Moment hierarchy for the spin-1/2 XYZ model on the pyrochlore lattice, η = 0.5, Δ = −0.3

Spins 1/2 with Pauli matrices X, Y, Z sit on the infinite pyrochlore lattice (corner-sharing tetrahedra). Its 3D cell has four sites (A1 to A4), and A2(0,0,−1) is A2 shifted by (0,0,−1) cells. Each cell's twelve bonds are equivalent, with J = 1: A1–A2, A1–A2(0,0,−1), A1–A3, A1–A3(1,0,0), A1–A4, A1–A4(0,1,0), A2–A3, A2–A3(1,0,1), A2–A4, A2–A4(0,1,1), A3–A4, A3–A4(−1,1,0).
H = Σ J (XᵢXⱼ + η YᵢYⱼ + Δ ZᵢZⱼ) counts each bond once, with η = 0.5 and Δ = −0.3. Bound the ground-state energy per site, e.

Bounds and proved ranges are rounded outwards (lower ends down, upper ends up). Gaps and percentages come from the printed numbers.

Let x be the mean of ⟨XX⟩ over the bonds, y that of ⟨YY⟩ over the bonds and z that of ⟨ZZ⟩ over the bonds. Then e = 3x + 1.5 y − 0.9 z. Squares give a first bound. Products are symmetrized, so that anticommuting strings cancel, and a string outside H is bounded by ±1.
Call A1 site 0 and A2, A3, A4, A2(0,0,−1), A3(1,0,0), A4(0,1,0) sites 1 to 6, with T₁ = X₀X₁+X₀X₂+X₀X₃+X₀X₄+X₀X₅+X₀X₆, T₂ = Y₀Y₁+Y₀Y₂+Y₀Y₃+Y₀Y₄+Y₀Y₅+Y₀Y₆ and T₃ = Z₀Z₁+Z₀Z₂+Z₀Z₃+Z₀Z₄+Z₀Z₅+Z₀Z₆. For V = 4.63 + T₁ + 0.51 T₂ − 0.28 T₃,
  0 ≤ V² = 21.4369 + 9.26 T₁ + 4.7226 T₂ − 2.5928 T₃ + T₁² + 1.02 T₁T₂ − 0.56 T₁T₃ + 0.2601 T₂² − 0.2856 T₂T₃ + 0.0784 T₃².
On average T₁ = 6x, T₂ = 6y, T₃ = 6z, T₁² ≤ 24 + 12x, T₁T₂ = −6z, T₁T₃ = −6y, T₂² ≤ 24 + 12y, T₂T₃ = −6x and T₃² ≤ 24 + 12z, so 69.2736 x + 34.8168 y − 20.736 z ≥ −53.5609.
Multiplying by 0.04331 gives e ≥ −2.31973 + R, with the remainder R = −0.00024 x − 0.00792 y − 0.00193 z (rounded away from zero). Since x ≤ 1, y ≤ 1 and z ≤ 1, R ≥ −0.01009. So e ≥ −2.3299.

Any state bounds e from above. These repeat a unit along the given cell vectors, perhaps with commuting or disjoint gates on top, so that interval arithmetic can evaluate them on the infinite lattice.
optimized unit | repeated by | e ≤
four unentangled spins | (1,0,0) (0,1,0) (0,0,1) | −1 + 10⁻⁶
four spins with 12 commuting gates exp(−iθSᶻSᶻ), one a bond, in local axes | (1,0,0) (0,1,0) (0,0,1) | −1.0573
one 16-site cluster | (1,1,1) (1,−1,1) (1,−1,−1) | −1.0442
one 16-site cluster joined by four 4-site gates | (1,1,1) (1,−1,1) (1,−1,−1) | −1.0585

The matrix ⟨P†Q⟩ over any list of operators is positive semidefinite in every state. A ground state averaged over symmetries keeps its energy, so entries can be equated under translations and 48 point operations, and many vanish or coincide by spin symmetries and time reversal. Optimizing over the remaining entries, or moments, is a semidefinite program, whose dual certificate is verified in interval arithmetic. The list is centred on A1, with 1 included, and reach is the sum of an operator's sites' distances from the centre, in bonds. For example, with A1, A2, A3, A4 as sites 0 to 3, the matrix's real part includes
P \ Q | X₀ | X₁ | X₂ | iZ₀Y₂ | iZ₀Y₃
X₀ | 1 | x | x | y | y
X₁ | x | 1 | x | 0 | 0
X₂ | x | x | 1 | −z | 0
iZ₀Y₂ | y | 0 | −z | 1 | y
iZ₀Y₃ | y | 0 | 0 | y | 1

rung | operators added (how many) | moments | e ≥ | relative gap to −1.0585 | uncertified x, y, z | seconds
1 | X, Y, Z to reach 1 (21); H's own bond strings to reach 1 (18) | 9 | −1.1727 | 11% | −0.30, −0.21, −0.06 | <0.1
2 | X, Y, Z to reach 2 (75); H's own bond strings to reach 3 (90) | 222 | −1.1727 | 11% | −0.30, −0.21, −0.06 | 0.1
3 | other Pauli strings on bonds to reach 3 (180) | 447 | −1.1232 | 6.1% | −0.29, −0.13, 0.08 | 0.3
4 | products of spins two steps apart to reach 2 (243) | 1038 | −1.1124 | 5.1% | −0.30, −0.15, −0.02 | 1
5 | three-spin products to reach 2 (405) | 1038 | −1.0918 | 3.1% | −0.30, −0.14, −0.02 | 3
6 | X, Y, Z to reach 3 (219); H's own bond strings to reach 4 (144); other Pauli strings on bonds to reach 4 (288); three-spin products to reach 3 (945) | 3686 | −1.0793 | 2.0% | −0.30, −0.10, 0.03 | 26
Three-spin products live on connected triples.

Starting from rung 5's −1.0918, each group of operators is either dropped or extended by one shell, and the extensions' gains were used to choose rung 6:
operators | e ≥ if dropped | next reach (how many) | moments | e ≥ if extended
X, Y, Z | −1.0955 | 3 (219) | 1836 | −1.0917
H's own bond strings | −1.0930 | 4 (144) | 1398 | −1.0912
other Pauli strings on bonds | −1.0967 | 4 (288) | 1503 | −1.0905
products of spins two steps apart | −1.0937 | 3 (567) | 3045 | −1.0893
three-spin products | −1.1124 | 3 (945) | 1517 | −1.0817
Dropping three-spin products costs most, 0.0206 or 62% of that rung's gap. Of the extensions that were run, that of three-spin products gains most, 0.0101 or 30% of that rung's gap. Adding other Pauli strings on bonds gained 0.0495 at first, but only 0.0049 of that is lost by dropping them now.

Rung 6 raises the −2.3299 worked out above to −1.0793, with a separate certificate that isn't printed. So −1.0793 ≤ e ≤ −1.0585, which is 0.0585 to 0.0793 below the unentangled state's −1. Diagonalizing 16 sites with periods (1,1,1) (1,−1,1) (1,−1,−1) gives an uncertified −1.0713. Minimizing and maximizing a mean under rung 5 and e ≤ −1.0585 bounds it too.
symmetry-averaged mean | rung 6, uncertified | best trial state | proved range
x | −0.300 | −0.316 | −0.330 to −0.212
y | −0.100 | −0.069 | −0.234 to 0.034
z | 0.033 | 0.006 | −0.167 to 0.454
XX on A1–A2(1,0,0) (2 steps) | 0.101 | not run | −0.328 to 0.338
XX on A1–A1(1,0,0) (2 steps) | 0.101 | not run | −0.372 to 0.981
XX on A1–A1(1,−1,0) (3 steps) | −0.046 | not run | −0.496 to 0.983
XX on A1–A2(1,−1,0) (3 steps) | −0.024 | not run | not run
XX on A1–A1(1,1,1) (4 steps) | 0.022 | not run | not run

At other values of Δ, rung 5 and a state with commuting gates, its repeating unit and angles chosen afresh for each row, give these bounds, beside the rung's uncertified means:
Δ | e ≥ | e ≤ | relative gap | x | y | z | XX on A1–A2(1,0,0)
−0.9 | −2.7331 | −2.7311 | 0.073% | −0.04 | 0.05 | 0.99 | 0.01
−0.7 | −2.1408 | −2.1373 | 0.16% | −0.05 | 0.06 | 0.98 | 0.01
−0.5 | −1.5544 | −1.5466 | 0.50% | −0.07 | 0.08 | 0.97 | 0.02
−0.1 | −1.1596 | −1.0779 | 7.6% | −0.30 | −0.20 | −0.15 | 0.09
0.1 | −1.2637 | −1.1288 | 12% | −0.29 | −0.22 | −0.19 | 0.08
0.5 | −1.5183 | −1.2748 | 19% | −0.28 | −0.23 | −0.23 | 0.07